Boundary terms in a cluster bound for the symmetric periodic Anderson model on the square lattice at n = 2

Spin-½ electrons move on an infinite two-dimensional lattice. Each site i also has a second orbital, labelled i′. The bond vectors, in the lattice basis, are (1,0), (0,1). Each site has four bonds.

  H = −Σ_bonds t T_ij + Σ_sites [(U₂/2) q_i′² − v T_ii′],

with T_ij = Σ_σ (c†_iσ c_jσ + h.c.) and q_i = n_i − 1. Here t = 1, U₂ = 8 and v = 0.5. There are n = 2 electrons per site, and e is the ground-state energy per site.

Take the cluster 00 01 10, with sites numbered 1 to 3 in that order. Sites are named by position, so 10 is the site at (1,0). Which equalities between the means of equivalent operators raise its lower bound on e most, starting from equal weights?

Bounds are rounded outwards (lower ones down, upper ones up). Gaps and percentages come from the printed numbers.

Averaging a ground state over the lattice's symmetries keeps its energy and gives equivalent terms equal means. So if a cluster operator h has the same total coefficient, for each type of term, as one cell of H, then e = ⟨h⟩, which is at least the lowest level λ of h over all sectors of particle number and Sᶻ. Particle–hole symmetry makes a chemical potential unnecessary. A cluster's means refer to the lowest state of h, or to a mixture if there are several. The cluster has the bonds 12 13. Equal weights give
  h = −(1/6)(T_11′ + T_22′ + T_33′) − (T_12 + T_13) + (4/3)(q_1′² + q_2′² + q_3′²),
and e ≥ −2.9095. The largest sector has 400 states. Some of the means that should agree are (uncertified)
  q_1′² 0.004, q_2′² 0.023;
  T_11′ 0.125, T_22′ 0.415.

Upper bounds come from trial states. Uncorrelated sites, filled at random so as to minimize just the on-site terms, have energy about −0.2361. A Hartree–Fock state in a quadrupled cell (local spins up to 0.49 per orbital, hardly any net spin) gives e ≤ −1.6713. Separate strips holding 4/5 of the bonds, in matrix-product states of bond dimension 50, give e ≤ −1.4015. A gap is the distance from a lower bound to −1.6713, relative to the energy −0.2361 + 1.6713 = 1.4352 gained over the uncorrelated sites.

If operators F and G are equivalent in the lattice, a multiple of F − G may be added to h, and the best one forces ⟨F⟩ = ⟨G⟩. Below, operators are averaged over the permutations generated by (2 3). We write S_i for the spin at i, X_ij = Σ_σ (c†_iσ c_jσ + h.c.)(n_i,−σ − ½) and Y_ij = Σ_σ (c†_iσ c_jσ + h.c.)(n_i,−σ − n_j,−σ)². For the five types of operator whose means disagree most, among simple ones on up to three orbitals, imposing just the most violated relation gives
  T_22′ − T_11′, with mean 0.290: e ≥ −2.8872;
  Y_22′ − Y_11′, with mean 0.262: e ≥ −2.8786;
  S_1·S_1′ − S_2·S_2′, with mean 0.244: e ≥ −2.8708;
  q_1² T_22′ − q_2² T_11′, with mean 0.174: e ≥ −2.8924;
  q_2² S_1·S_1′ − q_1² S_2·S_2′, with mean 0.152: e ≥ −2.8940.
Each step below makes such trials and keeps the best, reoptimizing all coefficients. An arrow is a translation, and ~ another symmetry.
step | F | G | their sites | ⟨F⟩, ⟨G⟩ before | both after | lower bound | its rise as a share of the starting gap
1 | S_1·S_1′ | S_2·S_2′ | 00 → 01 | −0.006, −0.250 | −0.015 | −2.8708 | 3.1%
2 | T_22′ | T_11′ | 01 → 00 | 0.198, 0.128 | 0.166 | −2.8690 | 0.1%
3 | X_1′2 | X_2′1 | 00 01 ~ 01 00 | 0.056, 0.035 | 0.051 | −2.8661 | 0.2%
4 | q_1² | q_2² | 00 → 01 | 0.500, 0.466 | 0.500 | −2.8661 | 0%

At step 3 the largest mismatch, 0.121 between q_1² and q_2², would have gained almost nothing, against 0.0029 for the one kept. Steps 1, 3 and 4 bring in operators that h did not contain. Rounded to three decimals, which removes step 4, the final certificate adds to h
  0.059(S_1·S_1′ − S_2·S_2′) + 0.135(T_22′ − T_11′) + 0.289(X_1′2 − X_2′1).
With 0, 1, 2, … electrons the lowest levels are about 4.00, 2.33, 0.79, −0.56, −1.90, −2.866, −2.866, −2.866, −1.90, −0.56, 0.79, 2.33, 4.00. The proved minimum gives e ≥ −2.8661.

Optimizing the weights of H's terms imposes 2 relations and gives −2.8754. Whole families (on any orbitals, primed or not), with P_ij = c†_i↑ c†_i↓ c_j↓ c_j↑ + h.c., S_ij = ½ c†_i σ c_j + h.c. (σ being the Pauli matrices) and R_kij = c†_k↑ c†_k↓ (c_i↓ c_j↑ + c_j↓ c_i↑) + h.c., add to that:
family | more relations | lower bound | share of that gap closed
+ X_ij | 2 | −2.8660 | 0.8%
+ S_i·S_j | 2 | −2.8682 | 0.6%
+ q_k² S_i·S_j | 6 | −2.8693 | 0.5%
+ q_k² T_ij | 4 | −2.8714 | 0.3%
+ P_ij | 2 | −2.8731 | 0.2%
+ q_i q_j | 2 | −2.8740 | 0.1%
+ the families on up to two orbitals together | 12 | −2.8660 | 0.8%
+ the families on up to three orbitals together | 28 | −2.8660 | 0.8%
The single families' largest mismatches at the optimized weights are X_1′2 0.064 against X_2′1 0.000; S_1·S_1′ −0.013 against S_2·S_2′ −0.220; q_2² S_1·S_1′ 0.006 against q_1² S_2·S_2′ −0.109; q_1² T_22′ 0.095 against q_2² T_11′ 0.067; P_12′ 0.000 against P_1′2 −0.002; q_1 q_2′ 0.000 against q_1′ q_2 −0.002.
The families Y_ij, q_i², q_i² q_j², q_k T_ij, S_k·S_ij and R_kij, with ten relations in all, gain next to nothing alone and have no row. The last row took 0.5 s from a warm start, and the four chosen relations reach 99.8% of its gain over their starting point.

The gap 1.1947 of the best bound splits among the terms of H by the difference of their uncertified means:
term | coefficient per site | mean in the bound | in the best trial state | part of the gap
q_i′² | 4 | 0.0057 | 0.0106 | 0.0196
T_ii′ | −0.5 | 0.1541 | 0.2129 | −0.0294
T_ij | −2 | 1.4059 | 0.8036 | 1.2046
These approximate parts add up to 1.1948.

Result: −2.8660 ≤ e ≤ −1.6713, a gap of 83%. The lower bound comes from adding the family X_ij, by a separate certificate that is not shown.